TM gap above band 4 of a rectangular photonic crystal of round rods, with plane group p2gg

Light in the plane of an infinite crystal obeys −∇²E = (2πν)² εE, for the field perpendicular to the plane, where ν is 1 over the vacuum wavelength. The cell is spanned by perpendicular vectors of lengths 1 and 0.8. With centres in fractional coordinates, ε = 9 in discs of radius 0.08 centred at (0.15, 0.65), (0.35, 0.15), (0.65, 0.85) and (0.85, 0.35); and ε = 1 elsewhere. Bound max ν₄(k) and min ν₅(k) over the Brillouin zone.

Bounds, including that on |k|, are rounded outwards (lower ones down, upper ones up). So are the percentages that bound gap/midgap, which come from the printed bounds on ν.

Wave vectors are listed in the reciprocal basis, so exp(2πi G·r) is periodic for integers G = (h, j), and |G|² = h² + 1.5625j². The discs fill f = 4×π×0.08²/0.8 ≈ 0.1005 of the cell. So ε has mean 1.804 and Fourier coefficients 8 × f F S, where F = 2J₁(x)/x at x = 2π|G| × radius, and S is the mean of exp(−2πi G·r) over the centres. These are the first few, with each entry calculated from unrounded values:

G | G² | x | F | S | coefficient
(1, 0) | 1 | 0.50 | 0.969 | 0 | 0
(0, 1) | 1.5625 | 0.63 | 0.951 | 0 | 0
(1, 1) | 2.5625 | 0.80 | 0.921 | −0.345 | −0.256
(2, 0) | 4 | 1.01 | 0.879 | −0.309 | −0.218
(2, 1) | 5.5625 | 1.19 | 0.834 | 0.769 | 0.516
(0, 2) | 6.25 | 1.26 | 0.815 | −0.309 | −0.203
(1, 2) | 7.25 | 1.35 | 0.788 | −0.769 | −0.488

Write [g] for a function's matrix in the kept plane waves. Ritz's method, with [ε], gives upper bounds. By Cauchy–Schwarz, multiplication by a positive g is at least the operator that is [1/g]⁻¹ on those waves and 0 on the rest. Apply that to g = c − ε, with a constant c > 9. The omitted waves then decouple and see ε = c. So replacing [ε] by c − [1/g]⁻¹ gives lower bounds, so long as each omitted wave has |k + G|² ≥ cν².

Symmetry and time reversal leave 1/4 of the zone, a quadrilateral with corners Γ = (0, 0), X = (1/2, 0), Y = (0, 1/2) and S = (1/2, 1/2). There |k| ≤ 0.801, so c = (least omitted |G| − 0.801)²/1.21², rounded down, serves up to ν = 1.21. Where a coarse search puts the edges:

waves | next G² | c | ν₄ at (3/8, 0) | ν₅ at (0, 3/8) | time
15 | 6.25 | 1.97 | ≤ 0.786, no lower bound | ≤ 1.056, no lower bound | 5 ms
47 | 18.0625 | 8.12 | ≤ 0.737, no lower bound | ≤ 1.039, no lower bound | 8 ms
133 | 55.0625 | 29.9 | [0.720, 0.732] | [1.0190, 1.0276] | 61 ms
353 | 140.5625 | 83.4 | [0.7286, 0.7308] | [1.0246, 1.0264] | 0.6 s

With 353 waves, the symmetry points and corners have:

k | vacuum ν² | ν₄ | ν₅
Γ | 0, 1 (×2), 25/16 (×2) | [0.725, 0.728] | [1.057, 1.059]
X | 1/4 (×2), 29/16 (×4) | [0.727, 0.730] | [1.129, 1.132]
Y | 0.39 (×2), 1.39 (×4) | [0.683, 0.686] | [1.039, 1.042]
S | 0.64 (×4), 2.64 (×4) | [0.587, 0.589] | [1.080, 1.083]

The quadratic form is convex in k. So on a triangle, the top Ritz value in the centre's four lowest states is greatest at a corner, and bounds ν₄ from above. Five triangles give ν₄ ≤ 0.7834, as the worst cell keeps the better bound that the same test gave on a larger cell, from which it was cut:

corners | its ν there | bound kept from a larger cell
Γ, (0, 1/4), (1/4, 1/4) | 0.7605, 0.7101, 0.7376 | –
Γ, X, (1/4, 1/4) | 0.7453, 0.7617, 0.7311 | –
(0, 1/4), Y, (1/4, 1/4) | 0.7127, 0.7158, 0.7201 | –
(1/4, 1/4), Y, S | 0.7262, 0.7442, 0.6224 | –
(1/4, 1/4), X, S | 0.7204, 0.7999, 0.6335 | 0.7834 on Γ, X, S

For ν₅, take the lower-bound form, replace it by its tangent in k at the centre, and add a large penalty, of rank four, on its own four lowest states there. The least eigenvalue is then at most ν₅², and concave in k, so it's least at a corner. Five triangles give ν₅ ≥ 0.9791:

corners | its ν there
Γ, (0, 1/4), (1/4, 1/4) | 1.0264, 1.0184, 1.0299
Γ, X, (1/4, 1/4) | 1.0052, 1.0951, 1.0322
(0, 1/4), Y, (1/4, 1/4) | 1.0174, 1.0024, 1.0304
(1/4, 1/4), Y, S | 1.0347, 0.9791, 1.0388
(1/4, 1/4), X, S | 1.0434, 1.0680, 1.0211

Now bisect the worst cell repeatedly, each half keeping its parent's bound if that is better.

triangles | max ν₄ ≤ | min ν₅ ≥ | gap/midgap ≥ | time
2 + 2 | 0.8239 | 0.9383 | 12.9% | 0.2 s
5 + 5 | 0.7834 | 0.9791 | 22.2% | 0.7 s
20 + 20 | 0.7382 | 1.0213 | 32.1% | 2.5 s
80 + 80 | 0.7309 | 1.0242 | 33.4% | 9.9 s

So 0.7309 < ν < 1.0242 has no TM mode. Conversely ν₄ ≥ 0.7286 at (3/8, 0) and ν₅ ≤ 1.0264 at (0, 3/8), which encloses both edges and limits the ratio to 34.0%. Before rounding, the cutoff's uncertainty in those two levels makes up 90% of the enclosures' combined width. Those two Ritz states hold 86% and 25% of their electric energy where ε = 9.

TE modes fill this gap: band 2 runs from below 0.462 at X to above 0.872 at Γ and band 3 runs from below 0.753 at S to above 1.14 at X.

With 147 waves and other sizes:

radius | max ν₄ | min ν₅
0.065 | [0.797, 0.819] | [1.061, 1.074]
0.075 | [0.736, 0.758] | [1.031, 1.045]
0.085 | [0.689, 0.709] | [0.993, 1.009]
0.095 | [0.651, 0.668] | [0.946, 0.963]

Raising ε anywhere lowers every frequency, so 0.819 < ν < 0.946 stays free of TM modes even if each radius errs independently by up to 0.015.